Cutting 1,1′-binaphthyl into fragments: lower bounds in the Hubbard model

The molecule is C₂₀H₁₄, with the SMILES c1ccc2c(-c3cccc4ccccc34)cccc2c1. Its 20 carbons, numbered in that order, have one π orbital each, and the 23 bonds are 1–2–…–15, 16–17–18–19–20, 1–20, 4–19, 5–16, 6–15 and 10–15. The Hamiltonian is H = −t Σ hᵢⱼ + U Σ nᵢ↑nᵢ↓, where hᵢⱼ = Σσ (c†ᵢσ cⱼσ + h.c.) hops along a bond. Here t = 1 and U = 12, so energies are in units of t.

We bound E₀, the lowest energy of this finite lattice model with 20 π electrons, using interacting pieces of at most six atoms.

Bounds are rounded outwards (lower ones down, upper ones up). Gaps and percentages come from the printed numbers.

From above, the best determinant found, which breaks spin symmetry with |n↑ − n↓| up to 0.97, gives −3.796 and a matrix-product state of bond dimension 300 gives E₀ ≤ −5.011, with a hopping energy of −9.80. For a lower bound, put xᵢ = nᵢ − 1 and qᵢ = xᵢ²/2. Since Σxᵢ = 0, the on-site terms equal 12Σqᵢ. If H is cut into pieces, E₀ is at least the sum of their lowest eigenvalues, each taken over all electron numbers N and spins S (Anderson's bound).

Start with the hexagons with linking pieces. A linking piece is a bond that those rings miss, with its neighbours if that makes at most six. Each term is shared equally among those of the five pieces that contain it. Like pieces share a row.

piece | how many | N, S | energy ≥
−(h₁₂ + h₁,₂₀ + h₂₃ + h₃₄ + h₁₉,₂₀) − (1/2)h₄,₁₉ + 12(q₁ + q₂ + q₃ + q₂₀) + 4q₄ + 6q₁₉ | 2 | 6, 0 | −1.5289
−(1/2)(h₄₅ + h₅,₁₆ + h₆₇ + h₆,₁₅) − h₅₆ + 4(q₄ + q₁₅) + 6(q₅ + q₆ + q₇ + q₁₆) | 1 | 6, 0 | −0.8997
−(1/2)(h₄₅ + h₄,₁₉ + h₅,₁₆) − (h₁₆,₁₇ + h₁₇,₁₈ + h₁₈,₁₉) + 4q₄ + 6(q₅ + q₁₆ + q₁₉) + 12(q₁₇ + q₁₈) | 2 | 6, 0 | −1.2811

So E₀ ≥ −2×1.5289 − 0.8997 − 2×1.2811 = −6.5197. The pieces' ground states disagree: ⟨h₄₅⟩ is 0.43 in {4, 5, 6, 7, 15, 16} but 0.68 in {4, 5, 16, 17, 18, 19} (the symmetry-averaged trial state has 0.38), and ⟨q₅⟩ is 0.023 in {4, 5, 16, 17, 18, 19} but 0.051 in {4, 5, 6, 7, 15, 16} (the trial state has 0.023). Moving a little of a term to the piece where it contributes the higher energy raises the sum.

The next table tunes the shares, then adds a free-electron piece that spans the whole graph (its minimum is −Σ|one-electron levels|), and then lets overlapping pieces trade terms Sᵢ·Sⱼ, xᵢxⱼ and longer hops that cancel in the sum.

pieces | how many | atoms in each | equal | tuned | free piece | trades | gap/hopping energy | seconds
bonds | 23 | 2 | −15.82 | −15.61 | −15.44 | −15.44 | 106% | 1.9
stars (an atom and its neighbours) | 20 | 3–4 | −8.56 | −6.27 | −6.27 | −6.21 | 12% | 5.8
connected triples | 32 | 3 | −9.39 | −7.39 | −7.39 | −7.37 | 24% | 7.8
hexagons with linking pieces | 5 | 6 | −6.52 | −6.11 | −6.11 | −6.07 | 11% | 17
connected sets of four | 52 | 4 | −9.08 | −5.92 | −5.92 | −5.74 | 7.4% | 46
bonds with all their neighbours | 23 | 4–6 | −7.99 | −5.67 | −5.67 | −5.52 | 5.2% | 41

For the bonds with all their neighbours, the three steps remove 78%, 0% and 5% of the equal shares' gap. The connected sets of four end above the hexagons with linking pieces, although the latter have up to six atoms.

Here is a whole certificate on the bonds with all their neighbours, with the shares from the column “tuned” rounded. Copies are images under the twofold symmetry of H. A piece's slack is its mean in the symmetry-averaged trial state less its bound.

piece | copies | N, S | energy ≥ | slack
−0.25h₁₂ − 0.5h₂₃ − 0.2h₃₄ + 0.3q₁ + 5.7q₂ + 5.1q₃ − 0.05q₄ | 2 | 3, 1/2 or 5, 1/2 | −0.251 | 0.025
−0.5h₁₂ − 0.3h₁,₂₀ − 0.25h₂₃ + 6.2q₁ + 5.8q₂ − 0.05q₃ + 0.4q₂₀ | 2 | 4, 0 | −0.272 | 0.022
−0.25h₁₂ − 0.45h₁,₂₀ − 0.2h₁₉,₂₀ + 5.25q₁ + 0.3q₂ − 0.05q₁₉ + 4.7q₂₀ | 2 | 4, 0 | −0.241 | 0.023
−0.25(h₁,₂₀ + h₁₈,₁₉) − 0.2h₄,₁₉ − 0.5h₁₉,₂₀ + 0.25q₁ + 0.6q₁₈ + 5.25q₁₉ + 6.3q₂₀ | 2 | 5, 1/2 | −0.279 | 0.035
−0.25(h₂₃ + h₄₅ + h₄,₁₉) − 0.55h₃₄ + 0.2(q₂ + q₅ + q₁₉) + 6.45q₃ + 5.75q₄ | 2 | 5, 1/2 | −0.313 | 0.043
−0.15(h₃₄ + h₄,₁₉ + h₅₆ + h₅,₁₆) − 0.3h₄₅ + 0.3q₃ + 3.8q₄ + 3.6q₅ + 0.05(q₆ + q₁₉) + 0.35q₁₆ | 2 | 6, 0 | −0.197 | 0.036
−0.1(h₃₄ + h₄₅ + h₁₈,₁₉ + h₁₉,₂₀) − 0.2h₄,₁₉ + 0.2q₃ + 2.2q₄ + 0.15(q₁₈ + q₂₀) + 2q₁₉ | 2 | 6, 0 | −0.153 | 0.025
−0.15(h₄₅ + h₅,₁₆ + h₆₇ + h₆,₁₅) − 0.3h₅₆ + 0.05(q₄ + q₁₅) + 3.1(q₅ + q₆) + 0.3(q₇ + q₁₆) | 1 | 6, 0 | −0.235 | 0.047
−0.2(h₄₅ + h₅₆) − 0.5h₅,₁₆ − 0.25h₁₆,₁₇ + 0.2(q₄ + q₆) + 4.9q₅ + 5.6q₁₆ + 0.1q₁₇ | 2 | 5, 1/2 | −0.288 | 0.040
−0.2(h₄,₁₉ + h₁₉,₂₀) − 0.25h₁₇,₁₈ − 0.45h₁₈,₁₉ + 0.05q₄ + 0.15q₁₇ + 5.55q₁₈ + 4.6q₁₉ + 0.45q₂₀ | 2 | 5, 1/2 | −0.270 | 0.034
−0.2h₅,₁₆ − 0.5h₁₆,₁₇ − 0.3h₁₇,₁₈ − 0.05q₅ + 5.4q₁₆ + 5.95q₁₇ + 0.35q₁₈ | 2 | 4, 0 | −0.261 | 0.024
−0.25h₇₈ − 0.45h₈₉ − 0.2h₉,₁₀ + 0.35q₇ + 5.8q₈ + 5.35q₉ − 0.05q₁₀ | 2 | 4, 0 | −0.214 | 0.019

So E₀ ≥ −2×0.251 − 2×0.272 − 2×0.241 − 2×0.279 − 2×0.313 − 2×0.197 − 2×0.153 − 0.235 − 2×0.288 − 2×0.270 − 2×0.261 − 2×0.214 = −5.713. The slacks of all copies add up to 0.699, which is this certificate's gap up to rounding, and 12% of that lies in the piece on {2, 3, 4, 5, 19} and its image. The best entry in the table of all the cuts gives −5.52 ≤ E₀ ≤ −5.011.